When does the finite-range well √r (1 − r)² first bind in the d wave? Pointwise and averaged bounds

Take H = −∇² − g v(r) (ħ = 1, mass ½) in the continuum in three dimensions, with v(r) = √r (1 − r)² for r < 1 and v = 0 beyond. Bound states with ℓ = 2 appear at g = g₁, g₂, …. Write the radial function at zero energy as r²f, and bound g₁ by iterating from f₀ = 1. Compare the start 1 − 5r⁴/9, and the case of ℓ = 3.

Bounds are rounded outwards (lower ones down, upper ones up), and Temple's parameter ρ is rounded down. Errors and gaps come from the printed numbers.

Let h = Gf be the bounded solution of −h″ − 6h′/r = v f on r ≤ 1 with h′(1) = −5h(1), which joins on to the radial function 1/r³ outside. G has a positive kernel and eigenvalues 1/gⱼ, so g₁ lies between the extremes of f/Gf for any positive f (Collatz–Wielandt). Put fₙ₊₁ = Gfₙ.

v f₀ = √r − 2r^(3/2) + r^(5/2)
f₁ = 16/1575 − 4r^(5/2)/75 + 8r^(7/2)/119 − 4r^(9/2)/171
f₀/f₁ has its minimum 1/(16/1575) = 1575/16 = 98.4375 at r = 0, and has its maximum 1/(16/24225) = 24225/16 = 1514.0625 at r = 1.
v f₁ = 16√r/1575 − 32r^(3/2)/1575 + 16r^(5/2)/1575 − 4r³/75 + 1552r⁴/8925 − 107432r⁵/508725 + 2320r⁶/20349 − 4r⁷/171
f₂ = 50542/801241875 − 64r^(5/2)/118125 + 128r^(7/2)/187425 − 64r^(9/2)/269325 + 2r⁵/1875 − 776r⁶/294525 + 26858r⁷/10683225 − 290r⁸/264537 + 2r⁹/10773
f₁/f₂ has its minimum (16/1575)/(50542/801241875) = 4069800/25271 ≈ 161.05 at r = 0, and has its maximum (16/24225)/(3518/1818691875) = 600600/1759 ≈ 341.44 at r = 1. Then f₃ and f₄ are found in the same way, but not written out.

G is symmetric, so aᵢ₊ⱼ = ∫₀¹ r⁶ v fᵢ fⱼ dr depends only on i + j, and each aₖ/aₖ₊₁ is a Rayleigh quotient above g₁.
a₀ = 2/15 − 4/17 + 2/19 = 16/4845 ≈ 0.003302374
a₁ = 3518/363738375 ≈ 9.671787×10⁻⁶, a₀/a₁ = 600600/1759 ≈ 341.4440
a₂ ≈ 3.63743474×10⁻⁸, a₁/a₂ ≈ 265.8958
a₃ ≈ 1.47501968×10⁻¹⁰, a₂/a₃ ≈ 246.6025
a₄ ≈ 6.14518887×10⁻¹³, a₃/a₄ ≈ 240.0284

Temple's inequality needs a number ρ ≤ g₂. Here Tr G = ∫₀¹ r v dr/5 = 16/1575 ≈ 0.010159, so g₁ ≤ a₁/a₂ ≤ 265.9 gives g₂ ≥ 1/(16/1575 − 1/265.9) ≥ 156, which is no use, being below g₁. Likewise Tr G² = 292/12718125 ≈ 0.000022959 gives g₂ ≥ 336. Likewise Tr G³ ≈ 8.3372×10⁻⁸ gives g₂ ≥ 321. With ρ = 321, g₁ ≥ (ρaₖ₊₁ − aₖ)/(ρaₖ₊₂ − aₖ₊₁) if the numerator is positive, and k = 2 gives about (1.09738×10⁻⁸)/(4.97586×10⁻¹¹). The row for fₙ gives the extremes of fₙ₋₁/fₙ, and then Temple's lower and Rayleigh's upper bound from the unrounded moments up to a₂ₙ, each pair with its relative gap.

iterate | least ratio | greatest | gap/g₁ | Temple | Rayleigh | gap/g₁
f₁ | 98 | 1515 | 601% | none | 266 | open
f₂ | 161 | 342 | 77% | 220 | 240.1 | 8.5%
f₃ | 197 | 266 | 29% | 233.7 | 236.52 | 1.2%
f₄ | 217 | 247 | 13% | 235.44 | 235.93 | 0.21%

A validated node count gives 235.803 < g₁ < 235.804, and g₂ ≈ 555.6. Measured from the middle of that interval, the last step divided the least ratio's error by 2.1 and Rayleigh's by 5.7. Knowing g₂ ≥ 555 would raise Temple's bound at f₂ to 235.01, and cut its error from 6.7% to 0.34%.

Starting instead from f₀ = 1 − 5r⁴/9:
v f₀ = √r − 2r^(3/2) + r^(5/2) − 5r^(9/2)/9 + 10r^(11/2)/9 − 5r^(13/2)/9
f₁ = 10048/1044225 − 4r^(5/2)/75 + 8r^(7/2)/119 − 4r^(9/2)/171 + 20r^(13/2)/2691 − 8r^(15/2)/675 + 20r^(17/2)/4131
f₀/f₁ has its minimum 1/(10048/1044225) = 1044225/10048 ≈ 103.92 at r = 0, and has its maximum (4/9)/(4928/9026235) = 1002915/1232 ≈ 814.05 at r = 1. Then f₂ is found in the same way, but not written out.
a₀ = 2/15 − 4/17 + 2/19 − 20/207 + 8/45 − 20/243 + 50/2511 − 100/2673 + 10/567 ≈ 0.002295188
a₁ ≈ 7.481349×10⁻⁶, a₀/a₁ ≈ 306.7880
a₂ ≈ 2.892418×10⁻⁸, a₁/a₂ ≈ 258.6538
So a₁/a₂ gives g₁ ≤ 259, an error of 9.8% instead of 13%, and f₁/f₂ lies between 165 and 322, a gap of 67% instead of 77%.

For ℓ = 3, the radial function is r³f, −h″ − 8h′/r = v f with h′(1) = −7h(1), and aᵢ₊ⱼ = ∫₀¹ r⁸ v fᵢ fⱼ dr. From f₀ = 1:
v f₀ = √r − 2r^(3/2) + r^(5/2)
f₁ = 16/2205 − 4r^(5/2)/95 + 8r^(7/2)/147 − 4r^(9/2)/207
f₀/f₁ has its minimum 1/(16/2205) = 2205/16 = 137.8125 at r = 0, and has its maximum 1/(16/64239) = 64239/16 = 4014.9375 at r = 1. Then f₂ is found in the same way, but not written out.
a₀ = 2/19 − 4/21 + 2/23 = 16/9177 ≈ 0.001743489
a₁ = 863/350744940 ≈ 2.460477×10⁻⁶, a₀/a₁ = 611520/863 ≈ 708.5979
a₂ ≈ 4.9001094×10⁻⁹, a₁/a₂ ≈ 502.1270
a₃ ≈ 1.0997750×10⁻¹¹, a₂/a₃ ≈ 445.5556
a₄ ≈ 2.5935000×10⁻¹⁴, a₃/a₄ ≈ 424.0505
Tr G³ ≈ 1.7470×10⁻⁸ and g₁ ≤ a₁/a₂ ≤ 502.2 allow ρ = 470. Temple's quotient at f₂ is about (2.68833×10⁻¹⁰)/(1.19170×10⁻¹²), so the moments give 225 ≤ g₁ ≤ 425, while f₁/f₂ lies between 236 and 709. These gaps are 49% and 116% of the node count's g₁ ≈ 406.2.